Five impenetrable particles of unequal masses

Point particles of masses 3, 4, 3, 3 and 4 keep that order in a hard box of length 1. H = −Σ(1/mᵢ)∂ᵢ², and ψ vanishes at every contact, so this is a billiard in a 5-simplex. Bound its ground energy E, in units of π².

Bounds are rounded outwards (lower ones down, upper ones up). Percentages come from the printed bounds.

Equal masses m are free fermions with E = 55/m, and adding mass lowers E, so 55/4 ≤ E ≤ 55/3.

Let s₀, …, s₅ be the gaps. Their product φ is positive, and its local energy Hφ/φ, whose minimum is a lower bound (Barta), is 2/(3s₀s₁) + 1/(2s₁s₂) + 2/(3s₂s₃) + 2/(3s₃s₄) + 1/(2s₄s₅). Apply AM–GM with the weights (8, 4, 6, 5, 7)/30. The resulting monomial is least at s = (8, 12, 10, 11, 12, 7)/60, so π²E ≥ 8×30³/(7⁷·8⁸·10¹⁰·11¹¹·12²⁴·15⁵·16⁴·18⁶·24⁸·28⁷)^(1/30), or E ≥ 10.23.

Dropping the kinetic energy of every (k + 1)-th particle turns it into a wall that may stand anywhere. A block between walls costs e/length², and by Hölder the blocks together cost at least (Σ∛e)³. Unequal blocks are triangles and tetrahedra, certified by finite elements. Their e and all cube roots are rounded down.

k | frozen particles | blocks' masses and e | cost
1 | 1, 3, 5 | (4) 1/4; (3) 1/3 | (0.629 + 0.693)³ ≥ 2.310
1 | 2, 4 | (3) 1/3; (3) 1/3; (4) 1/4 | (0.693 + 0.693 + 0.629)³ ≥ 8.181
2 | 1, 4 | (4, 3) 1.450; (4) 1/4 | (1.131 + 0.629)³ ≥ 5.451
2 | 2, 5 | (3) 1/3; (3, 3) 5/3 | (0.693 + 1.185)³ ≥ 6.623
2 | 3 | (3, 4) 1.450; (3, 4) 1.450 | (1.131 + 1.131)³ ≥ 11.57
3 | 1, 5 | (4, 3, 3) 4.237 | (1.618)³ ≥ 4.235
3 | 2 | (3) 1/3; (3, 3, 4) 4.237 | (0.693 + 1.618)³ ≥ 12.34
3 | 3 | (3, 4) 1.450; (3, 4) 1.450 | (1.131 + 1.131)³ ≥ 11.57
3 | 4 | (3, 4, 3) 4.304; (4) 1/4 | (1.626 + 0.629)³ ≥ 11.46

Each particle moves in k of its k + 1 rows, so E ≥ 2.310 + 8.181 ≥ 10.49, E ≥ (5.451 + 6.623 + 11.57)/2 ≥ 11.82 and E ≥ (4.235 + 12.34 + 11.57 + 11.46)/3 ≥ 13.20. From above, try Πsᵃ, with a power a for each gap.

gap | adjacent Σ1/m | a | Σ(1/m)/(2a − 1) | mean s
s₀ | 1/3 | 5/4 | 2/9 | 3.5/23 = 0.152
s₁ | 1/3 + 1/4 = 7/12 | 3/2 | 7/24 | 4/23 = 0.174
s₂ | 1/4 + 1/3 = 7/12 | 3/2 | 7/24 | 4/23 = 0.174
s₃ | 1/3 + 1/3 = 2/3 | 3/2 | 1/3 | 4/23 = 0.174
s₄ | 1/3 + 1/4 = 7/12 | 3/2 | 7/24 | 4/23 = 0.174
s₅ | 1/4 | 5/4 | 1/6 | 3.5/23 = 0.152

With Σ(2a + 1) = 23 and the fourth column's sum, Dirichlet's integral gives π²E ≤ 22×21×(115/72)/4. A polynomial factor improves on it:

degree | terms | E ≤ | excess over 13.75 | time
0 | 1 | 18.70 | 36% | 5 ms
1 | 6 | 18.46 | 34% | 6 ms
2 | 21 | 17.31 | 26% | 7 ms
3 | 56 | 17.02 | 24% | 10 ms

So 13.75 ≤ E ≤ 17.02, where the lower bound is the equal-mass one, which no later step beats. The last trial state has the mean gaps (0.146, 0.177, 0.179, 0.186, 0.178, 0.134).